Two coupled potential curves

(a) A particle on the line with two internal states has H = −d²/dx² + [[V₁, C], [C, V₂]] (ħ²/2m = 1), with V₁ = 4x² + 4x, V₂ = 4x² and C = 2x. Enclose its lowest energy E₀.
(b) As in (a), with V₂ = 4x² + 1.
(c) As in (a), with V₂ = 4x² + 2.

Bounds are rounded outwards (lower ones down, upper ones up). Gaps and percentages come from the rounded numbers as printed.

(a) Each channel obeys −d²/dx² ≥ W′ − W² with a W of its own. So with Uᵢ = Vᵢ + Wᵢ′ − Wᵢ², H ≥ E if U₁ > E and (U₁ − E)(U₂ − E) ≥ C² everywhere.

Take W₁ = W₂ = 4x/3 + 2/3, and E = −1/3. Then
  U₁ − E = 20x²/9 + 20x/9 + 11/9 = (20/9)(x + 1/2)² + 2/3
  U₂ − E = 20x²/9 − 16x/9 + 11/9
  (U₁ − E)(U₂ − E) − C² = 400x⁴/81 + 80x³/81 − 68x²/27 + 44x/81 + 121/81 = (400/81)(x² + x/10 − 3/10)² + (32/81)(x + 17/16)² + 391/648
so E₀ ≥ −1/3 > −0.34.

Take W₁ = 7x/4 + 1 and W₂ = x + 1/4, and E = 0. Then
  U₁ − E = 15x²/16 + x/2 + 3/4 = (1/12)(x + 3)² + 41x²/48
  U₂ − E = 3x² − x/2 + 15/16
  (U₁ − E)(U₂ − E) − C² = 45x⁴/16 + 33x³/32 − 287x²/256 + 3x/32 + 45/64 = (45/16)(x² + 11x/60 − 1/4)² + (15/256)(x + 3)² + 169x²/1280
so E₀ ≥ 0.

Upper bound. Put exp(−a(x − bᵢ)²/2) in channel i, with overlap exp(−a(b₁ − b₂)²/4). For a = 2, b₁ = −2/3 and b₂ = −2/3, the channels' energies are 1 + 1 − 8/9 = 10/9 and 1 + 1 + 16/9 = 34/9, and their coupling is −4/3. So E₀ ≤ 22/9 − √((4/3)² + 16/9) = 22/9 − 4√2/3 < 0.56.

So 0.00 ≤ E₀ ≤ 0.56, a gap of 28% of the height above the lower adiabatic curve's minimum (2.00). Numerically (uncertified) E₀ ≈ 0.543. On the same scale the lower bounds −0.34 and 0.00 miss it by 44% and 27%, and the upper by 0.85%.

(b) Take W₁ = W₂ = 4x/3 + 2/3, and E = −1/5. Then
  U₁ − E = 20x²/9 + 20x/9 + 49/45 = (20/9)(x + 1/2)² + 8/15
  U₂ − E = 20x²/9 − 16x/9 + 94/45
  (U₁ − E)(U₂ − E) − C² = 400x⁴/81 + 80x³/81 − 8x²/9 + 1096x/405 + 4606/2025 = (x + 1/2)²[(400/81)(x − 2/5)² + 1/27] + (x + 43/30)² + 1/75
so E₀ ≥ −1/5 = −0.2.

Take W₁ = 7x/4 + 1 and W₂ = 5x/4 + 1/2, and E = 1/4. Then
  U₁ − E = 15x²/16 + x/2 + 1/2 = (1/8)(x + 2)² + 13x²/16
  U₂ − E = 39x²/16 − 5x/4 + 7/4
  (U₁ − E)(U₂ − E) − C² = 585x⁴/256 + 3x³/64 − 113x²/64 + x/4 + 7/8 = (x − 2/3)²[(585/256)(x + 44/65)² + 297/2080] + (2/13)(x + 3/2)²
so E₀ ≥ 1/4 = 0.25.

For a = 2, b₁ = −3/5 and b₂ = −4/5, the channels' energies are 1 + 1 − 24/25 = 26/25 and 1 + 1 + 89/25 = 139/25, and their coupling is −7e^(−1/50)/5. So E₀ ≤ 33/10 − √((113/50)² + 49e^(−1/25)/25) < 0.656.

So 0.250 ≤ E₀ ≤ 0.656, a gap of 20% of the height above the lower adiabatic curve's minimum (1.99). Numerically (uncertified) E₀ ≈ 0.6470. On the same scale the lower bounds −0.200 and 0.250 miss it by 43% and 20%, and the upper by 0.45%.

(c) Take W₁ = W₂ = 3x/2 + 3/4, and E = 1/8. Then
  U₁ − E = 7x²/4 + 7x/4 + 13/16 = (7/4)(x + 1/2)² + 3/8
  U₂ − E = 7x²/4 − 9x/4 + 45/16
  (U₁ − E)(U₂ − E) − C² = 49x⁴/16 − 7x³/8 − 51x²/32 + 99x/32 + 585/256 = (49/16)(x² − x/7 − 1/2)² + (45/32)(x + 17/18)² + 611/2304
so E₀ ≥ 1/8 = 0.125.

Take W₁ = 7x/4 + 1 and W₂ = x + 1/2, and E = 2/5. Then
  U₁ − E = 15x²/16 + x/2 + 7/20 = (15/16)(x + 4/15)² + 17/60
  U₂ − E = 3x² − x + 47/20
  (U₁ − E)(U₂ − E) − C² = 45x⁴/16 + 9x³/16 − 399x²/320 + 33x/40 + 329/400 = (45/16)(x² + x/10 − 3/8)² + (267/320)(x + 221/356)² + 60061/569600
so E₀ ≥ 2/5 = 0.4.

For a = 2, b₁ = −3/5 and b₂ = −4/5, the channels' energies are 1 + 1 − 24/25 = 26/25 and 1 + 1 + 114/25 = 164/25, and their coupling is −7e^(−1/50)/5. So E₀ ≤ 19/5 − √((69/25)² + 49e^(−1/25)/25) < 0.718.

So 0.400 ≤ E₀ ≤ 0.718, a gap of 16% of the height above the lower adiabatic curve's minimum (1.97). Numerically (uncertified) E₀ ≈ 0.7069. On the same scale the lower bounds 0.125 and 0.400 miss it by 30% and 16%, and the upper by 0.56%.